Overlapping pair projectors on a graph of six sites and six bonds

Each site has d states, and Pᵢⱼ projects two sites on the pair state (i,j) = Σₖ|kk⟩/√d. Enclose the lowest eigenvalue E₀ of
  (a) H = −2P₁₂ − 2P₂₃ − 2P₃₄ − 3P₃₅ − 3P₃₆ − 3P₅₆, with d = 3
  (b) H = −P₁₂ − 2P₂₃ − 2P₃₄ − 3P₃₅ − 3P₃₆ − 3P₅₆, with d = 3
  (c) H = −P₁₂ − P₂₃ − P₃₄ − P₃₅ − P₃₆ − P₅₆, with d = 3

Bounds, including intermediate ones, are rounded outwards (lower ones down, upper ones up). Percentages come from the rounded numbers as printed.

(a) Giving each term its own lowest eigenvalue, E₀ ≥ −15. Two projectors that share a site obey PP′P = P/d², so their ranges overlap by 1/d. Divide each bond's coupling into weights w for its two ends. Around one site, Σ wP is then at most the top eigenvalue of the Gram matrix with diagonal w and other entries √(ww′)/d. That matrix is diagonal plus rank one, so a number λ, no less than any w, is at least that eigenvalue if Σ w/(dλ − (d − 1)w) ≤ 1. Split −H into the left sides of
  2P₁₂ + P₂₃ ≤ 2.19, as 2/2.57 + 1/4.57 ≤ 0.9971
  P₂₃ + 2P₃₄ + 2P₃₅ + 2P₃₆ ≤ 3.6, as 1/8.8 + 2/6.8 + 2/6.8 + 2/6.8 ≤ 0.9960
  P₃₅ + (3/2)P₅₆ ≤ 1.73, as 1/3.19 + 1.5/2.19 ≤ 0.9985
  P₃₆ + (3/2)P₅₆ ≤ 1.73, as 1/3.19 + 1.5/2.19 ≤ 0.9985
So E₀ ≥ −37/4 = −9.25.

For an upper bound, take 2a + b + c with a = (1,2)(3,4)(5,6), b = (1,2)(3,5)(4,6), c = (1,2)(3,6)(4,5). Two such products, drawn together, form loops, and overlap by d^(loops − pairs). Pᵢⱼ multiplies that by 1 if i and j are an odd number of steps apart on a loop, by 1/d if an even number, and by 1/d² if on different loops. So
  ⟨a|H|a⟩ = −(7 + 8/9) = −71/9
  ⟨a|b⟩ = 1/3, ⟨a|H|b⟩ = −(1/3)(10 + 3/3 + 2/9) = −101/27
  ⟨a|c⟩ = 1/3, ⟨a|H|c⟩ = −(1/3)(10 + 3/3 + 2/9) = −101/27
  ⟨b|H|b⟩ = −(5 + 10/9) = −55/9
  ⟨b|c⟩ = 1/3, ⟨b|H|c⟩ = −(1/3)(8 + 5/3 + 2/9) = −89/27
  ⟨c|H|c⟩ = −(5 + 10/9) = −55/9
and ⟨H⟩ = [4·(−71/9) + 4·(−101/27) + 4·(−101/27) − 55/9 + 2·(−89/27) − 55/9]/[4 + 4·(1/3) + 4·(1/3) + 1 + 2·(1/3) + 1] = −542/63 ≤ −8.6031.

Hence −9.25 ≤ E₀ ≤ −8.6031, a gap of 9.3% of the trial energy's depth below the spectrum's mean (at −5/3). Numerically (uncertified) E₀ ≈ −8.7367, so the lower bound has 79% of the slack.

(b) Term by term, E₀ ≥ −14. Split −H into the left sides of
  P₁₂ + (1/2)P₂₃ ≤ 1.1, as 1/1.3 + 0.5/2.3 ≤ 0.9867
  (3/2)P₂₃ + 2P₃₄ + 2P₃₅ + 2P₃₆ ≤ 3.78, as 1.5/8.34 + 2/7.34 + 2/7.34 + 2/7.34 ≤ 0.9973
  P₃₅ + (3/2)P₅₆ ≤ 1.73, as 1/3.19 + 1.5/2.19 ≤ 0.9985
  P₃₆ + (3/2)P₅₆ ≤ 1.73, as 1/3.19 + 1.5/2.19 ≤ 0.9985
So E₀ ≥ −8.34.

For an upper bound, take 2a + b + c with a = (1,2)(3,4)(5,6), b = (1,2)(3,5)(4,6), c = (1,2)(3,6)(4,5). So
  ⟨a|H|a⟩ = −(6 + 8/9) = −62/9
  ⟨a|b⟩ = 1/3, ⟨a|H|b⟩ = −(1/3)(9 + 3/3 + 2/9) = −92/27
  ⟨a|c⟩ = 1/3, ⟨a|H|c⟩ = −(1/3)(9 + 3/3 + 2/9) = −92/27
  ⟨b|H|b⟩ = −(4 + 10/9) = −46/9
  ⟨b|c⟩ = 1/3, ⟨b|H|c⟩ = −(1/3)(7 + 5/3 + 2/9) = −80/27
  ⟨c|H|c⟩ = −(4 + 10/9) = −46/9
and ⟨H⟩ = [4·(−62/9) + 4·(−92/27) + 4·(−92/27) − 46/9 + 2·(−80/27) − 46/9]/[4 + 4·(1/3) + 4·(1/3) + 1 + 2·(1/3) + 1] = −479/63 ≤ −7.6031.

Hence −8.34 ≤ E₀ ≤ −7.6031, a gap of 12% of the trial energy's depth below the spectrum's mean (at −14/9). Numerically E₀ ≈ −7.8012, so the lower bound has 73% of the slack.

(c) Term by term, E₀ ≥ −6. Split −H into the left sides of
  P₁₂ + (1/2)P₂₃ ≤ 1.1, as 1/1.3 + 0.5/2.3 ≤ 0.9867
  (1/2)P₂₃ + P₃₄ + (1/2)P₃₅ + (1/2)P₃₆ ≤ 1.34, as 0.5/3.02 + 1/2.02 + 0.5/3.02 + 0.5/3.02 ≤ 0.9918
  (1/2)P₃₅ + (1/2)P₅₆ ≤ 2/3, as 0.5/1 + 0.5/1 = 1
  (1/2)P₃₆ + (1/2)P₅₆ ≤ 2/3, as 0.5/1 + 0.5/1 = 1
So E₀ ≥ −283/75 ≥ −3.7734.

For an upper bound, take 3a + b + c with a = (1,2)(3,4)(5,6), b = (1,2)(3,5)(4,6), c = (1,2)(3,6)(4,5). So
  ⟨a|H|a⟩ = −(3 + 3/9) = −10/3
  ⟨a|b⟩ = 1/3, ⟨a|H|b⟩ = −(1/3)(4 + 1/3 + 1/9) = −40/27
  ⟨a|c⟩ = 1/3, ⟨a|H|c⟩ = −(1/3)(4 + 1/3 + 1/9) = −40/27
  ⟨b|H|b⟩ = −(2 + 4/9) = −22/9
  ⟨b|c⟩ = 1/3, ⟨b|H|c⟩ = −(1/3)(3 + 2/3 + 1/9) = −34/27
  ⟨c|H|c⟩ = −(2 + 4/9) = −22/9
and ⟨H⟩ = [9·(−10/3) + 6·(−40/27) + 6·(−40/27) − 22/9 + 2·(−34/27) − 22/9]/[9 + 6·(1/3) + 6·(1/3) + 1 + 2·(1/3) + 1] = −1490/423 ≤ −3.5224.

Hence −3.7734 ≤ E₀ ≤ −3.5224, a gap of 8.8% of the trial energy's depth below the spectrum's mean (at −2/3). Numerically E₀ ≈ −3.5904, so the lower bound has 73% of the slack.